Cutting the dication of benzo[k]fluoranthene into fragments: lower bounds in the Hubbard model

The neutral parent is C₂₀H₁₂, with the SMILES C1=CC=C2C=C3C(=CC2=C1)C1=CC=CC2=C1C3=CC=C2. Its 20 carbons, numbered in that order, have one π orbital each, and the 24 bonds are 1–2–…–10, 11–12–…–20, 1–10, 4–9, 6–17, 7–11, 11–16 and 15–20. The Hamiltonian is H = −t Σ hᵢⱼ + U Σ nᵢ↑nᵢ↓, where hᵢⱼ = Σσ (c†ᵢσ cⱼσ + h.c.) hops along a bond. Here t = 1 and U = 3, so energies are in units of t.

We bound E₀, the lowest energy of this finite lattice model with 18 π electrons, using interacting pieces of at most six atoms.

Bounds are rounded outwards (lower ones down, upper ones up, after a tiny safety margin that can shift even round values), unless marked “about”. Gaps and percentages come from the printed numbers.

From above, the best determinant found, which breaks spin symmetry with |n↑ − n↓| up to 0.55, gives −15.268 and a matrix-product state of bond dimension 300 gives E₀ ≤ −17.633, with a hopping energy of −24.7. For a lower bound, put xᵢ = nᵢ − 1 and qᵢ = xᵢ²/2. Since Σxᵢ = −2, the on-site terms equal 3Σqᵢ − 3, and any multiple μ(Σxᵢ + 2) can be subtracted. If H is cut into pieces, E₀ is at least the sum of their lowest eigenvalues, each taken over all electron numbers N and spins S (Anderson's bound).

Start with the bonds. Each term is shared equally among those of the 24 pieces that contain it. Here μ = −2.4, which leaves a constant of 1.8. Like pieces share a row.

piece | how many | N, S | energy ≥
−h₁₂ + 1.5(q₁ + q₂) + 1.2(x₁ + x₂) | 7 | 1, 1/2 | −1.451
−h₃₄ + 1.5q₃ + q₄ + 1.2x₃ + 0.8x₄ | 10 | 2, 0 | −1.492
−h₄₉ + q₄ + q₉ + 0.8(x₄ + x₉) | 7 | 2, 0 | −1.562

So E₀ ≥ 1.8 − 7×1.451 − 10×1.492 − 7×1.562 = −34.211. The pieces' ground states disagree: ⟨q₃⟩ is 0.181 in {3, 4} but 0.250 in {2, 3} (the symmetry-averaged trial state has 0.161). Moving a little of a term to the piece where it contributes the higher energy raises the sum.

The next table tunes the shares, then adds a free-electron piece that spans the whole graph (its minimum is −Σ|one-electron levels|), and then lets overlapping pieces trade terms Sᵢ·Sⱼ, xᵢxⱼ and longer hops that cancel in the sum. Each entry has its own tuned μ.

pieces | how many | atoms in each | equal | tuned | free piece | trades | gap/hopping energy | seconds
bonds | 24 | 2 | −33.98 | −33.74 | −24.65 | −24.65 | 28% | 1.9
stars (an atom and its neighbours) | 20 | 3–4 | −22.72 | −21.26 | −21.15 | −20.53 | 12% | 4.0
connected triples | 36 | 3 | −25.19 | −24.37 | −22.42 | −21.60 | 16% | 4.5
pentagons and hexagons | 5 | 5–6 | −20.93 | −20.74 | −20.26 | −19.86 | 9.0% | 11
connected sets of four | 63 | 4 | −24.74 | −20.82 | −20.73 | −20.09 | 9.9% | 23
bonds with all their neighbours | 24 | 4–6 | −22.53 | −20.39 | −20.34 | −19.41 | 7.2% | 54

For the bonds with all their neighbours, the three steps remove 44%, 1% and 19% of the equal shares' gap. Without the free piece, the tuned bonds do worse than simply dropping U, which gives about −27.27.

Here is a whole certificate on the pentagons and hexagons, with the shares from the column “free piece” rounded. Here μ = −1.1, which leaves a constant of −0.8. Copies are images under the twofold symmetry of H. A piece's slack is its mean in the symmetry-averaged trial state less its bound.

piece | copies | N, S | energy ≥ | slack
−h₁₂ − 0.9(h₁,₁₀ + h₂₃) − 0.8(h₃₄ + h₉,₁₀) − 0.5h₄₉ + 3(q₁ + q₂ + q₃ + q₁₀) + 1.7(q₄ + q₉) + 1.1(x₁ + x₂ + x₃ + x₁₀) + 0.7(x₄ + x₉) | 1 | 5, 1/2 | −3.632 | 0.257
−0.6(h₄₅ + h₅₆ + h₇₈ + h₈₉) − 0.3(h₄₉ + h₆₇) + 1.3(q₄ + q₉) + 3(q₅ + q₈) + 1.7(q₆ + q₇) + 0.3(x₄ + x₉) + 0.9(x₅ + x₈) + 0.4(x₆ + x₇) | 1 | 6, 0 | −1.934 | 0.546
−0.4(h₆₇ + h₆,₁₇ + h₇,₁₁) − 0.3(h₁₁,₁₆ + h₁₆,₁₇) + 1.3(q₆ + q₇) + 1.2(q₁₁ + q₁₇) + 0.6q₁₆ + 0.4(x₆ + x₇) + 0.3(x₁₁ + x₁₇) + 0.2x₁₆ | 1 | 4, 1 | −1.147 | 0.423
−0.7(h₁₁,₁₂ + h₁₄,₁₅) − 0.4(h₁₁,₁₆ + h₁₅,₁₆) − 0.9(h₁₂,₁₃ + h₁₃,₁₄) + 1.8q₁₁ + 3(q₁₂ + q₁₃ + q₁₄) + 1.5q₁₅ + 1.2q₁₆ + 0.6x₁₁ + x₁₂ + x₁₃ + x₁₄ + 0.5x₁₅ + 0.4x₁₆ | 2 | 5, 1/2 | −2.800 | 0.321
−0.1(h₁,₁₀ + h₂₃ + h₁₂,₁₃ + h₁₃,₁₄ + h₁₈,₁₉ + h₁₉,₂₀) − 0.2(h₃₄ + h₄₉ + h₉,₁₀ + h₁₅,₁₆) − 0.4(h₄₅ + h₅₆ + h₇₈ + h₈₉) − 0.3(h₆₇ + h₁₁,₁₂ + h₁₁,₁₆ + h₁₄,₁₅ + h₁₅,₂₀ + h₁₆,₁₇ + h₁₇,₁₈) − 0.6(h₆,₁₇ + h₇,₁₁) + 0.1(x₄ + x₉ + x₁₂ + x₁₃ + x₁₄ + x₁₅ + x₁₆ + x₁₈ + x₁₉ + x₂₀) + 0.2(x₅ + x₈ + x₁₁ + x₁₇) + 0.3(x₆ + x₇) | 1 | free | −7.334 | 0.944

So E₀ ≥ −0.8 − 3.632 − 1.934 − 1.147 − 2×2.800 − 7.334 = −20.447. The slacks of all copies add up to 2.812, which is this certificate's gap up to rounding, and 34% of that lies in the free piece. The best entry in the table of all the cuts gives −19.41 ≤ E₀ ≤ −17.633.